Consistent marginals for a spin-½ Heisenberg strip with two sites, one hexagon and two heptagons per cell

Each cell n ∈ ℤ has spins aₙ and bₙ of length ½ (ħ = 1), and

H = Σₙ [aₙ·bₙ₊₁ + bₙ·aₙ₊₂ + aₙ·aₙ₊₂].

Bound the ground-state energy per cell, e, by requiring a cluster's density matrix to look translation invariant.

Gaps and percentages come from the printed, rounded numbers, unless stated otherwise.

On the consecutive sites a₁, b₁, a₂, b₂, a₃ (written a₁…a₃), sharing each term equally among its copies gives

K = a₁·b₂ + b₁·a₃ + a₁·a₃,

whose translates add up to H. The sectors of K begin at −(3 + 2√3)/4 ≈ −1.61603 for total spin ½ (5 multiplets), −0.957 for 3/2 (4) and 0.75 for 5/2 (1). So e ≥ −1.6161 (bounds are verified and rounded outwards). Averaged over translations, the true state has the same reduced density matrix (marginal) on a₁b₁a₂ and a₂b₂a₃, and minimizing ⟨K⟩ under that condition raises the bound to −1.5454. To see what matters, each row below requires one more operator to have the same mean on all its copies in the cluster. Each was picked for its gain and simplicity, from up to 13 tried at that step.

operator | copies' means in the previous optimal density matrix | e ≥ | part of the full gain so far
aₙ·bₙ | 0.18, 0.00 | −1.5756 | 57%
bₙ·aₙ₊₁ | −0.07, 0.13 | −1.5454 | 100%

The multipliers of these conditions add terms that cancel between translates. Rounded, they give the certificate

K′ = a₁·b₂ + b₁·a₃ + a₁·a₃ + (1/3) a₁·b₁ − (1/3) a₂·b₂ − (1/3) b₁·a₂ + (1/3) b₂·a₃.

The sectors of K′ begin at −(10 + √73)/12 ≈ −1.54533 for total spin ½, −1.005 for 3/2 and 0.75 for 5/2. So e ≥ −1.5454.

On a₁…a₄, equal shares give −1.419, and equal marginals on a₁…a₃ and a₂…a₄ give −1.247.

operator | copies' means in the previous optimal density matrix | e ≥ | part of the full gain so far | lost if only this row is dropped (from unrounded values)
aₙ·bₙ | 0.21, 0.15, −0.08 | −1.359 | 35% | 3%
bₙ·aₙ₊₁ | 0.06, 0.06, 0.20 | −1.309 | 64% | 3%
aₙ·bₙ₊₁ | −0.48, −0.65 | −1.304 | 67% | 26%
bₙ·aₙ₊₂ | −0.67, −0.42 | −1.270 | 87% | 26%
(aₙ·aₙ₊₁)(bₙ·aₙ₊₂) | 0.061, 0.027 | −1.267 | 88% | 10%
(aₙ·bₙ₊₁)(aₙ₊₁·aₙ₊₂) | 0.016, 0.077 | −1.250 | 98% | 10%

Rounded, the multipliers of these conditions give

K″ = 0.84 a₁·b₂ + 0.16 a₂·b₃ + 0.16 b₁·a₃ + 0.84 b₂·a₄ + 0.5 a₁·a₃ + 0.5 a₂·a₄ + 0.08 a₁·b₁ − 0.16 a₂·b₂ + 0.08 a₃·b₃ + 0.08 b₁·a₂ − 0.16 b₂·a₃ + 0.08 b₃·a₄ + 0.44 (a₁·a₂)(b₁·a₃) − 0.44 (a₂·a₃)(b₂·a₄) − 0.44 (a₁·b₂)(a₂·a₃) + 0.44 (a₂·b₃)(a₃·a₄).

The sectors of K″ begin at −1.2522 for total spin ½, −1.235 for 3/2, −0.520 for 5/2 and 0.75 for 7/2. So e ≥ −1.253. The last row's −1.250 uses the multipliers before rounding, and the full −1.247 uses all the conditions, in separate certificates.

Matrix-product states of bond dimension χ give e ≤ −0.722 (χ = 2), −0.876 (χ = 4), −0.963 (χ = 8), −0.985 (χ = 16) and −1.001 (χ = 32). The best product state found has −0.679, so the correlation energy is about 0.322. The table's three lower bounds impose no condition, equal means for the terms of H, and equal marginals. The gap from the third to −1.001 is given relative to the correlation energy.

best cluster tried of each length | states | no condition | terms of H | marginals | gap | time
a₁…a₃ | 32 | −1.6161 | −1.6161 | −1.5454 | 169% | 0.04 s
a₁…b₃ | 64 | −1.662 | −1.6161 | −1.5454 | 169% | 0.06 s
a₁…a₄ | 128 | −1.419 | −1.370 | −1.247 | 76% | 0.08 s
a₁…b₄ | 256 | −1.316 | −1.246 | −1.155 | 48% | 0.1 s
a₁…a₅ | 512 | −1.221 | −1.147 | −1.098 | 30% | 0.2 s
a₁…b₅ | 1024 | −1.180 | −1.147 | −1.086 | 26% | 0.6 s
a₁…a₆ | 2048 | −1.185 | −1.127 | −1.078 | 24% | 5 s

Hence −1.078 ≤ e ≤ −1.001. The lower bound comes from the marginals on a₁…a₆, by a separate certificate that is not printed. On a₁…a₆, operators outside H close 39% of the gap left at −1.127.

uncertified mean | optimum on 5 spins | on 11 | trial state
aₙ·bₙ₊₁ | −0.729 | −0.470 | −0.426
bₙ·aₙ₊₂ | −0.729 | −0.470 | −0.358
aₙ·aₙ₊₂ | −0.088 | −0.137 | −0.218
aₙ·bₙ | 0.077 | 0.096 | 0.107
bₙ·aₙ₊₁ | 0.077 | 0.096 | 0.123

The optimum has entropy 1.00 bits on a₁…a₃ but 2.91 on a₁b₁a₂, a drop that no translation-invariant state can have. On a₁…a₆ the drop is 1.9 bits.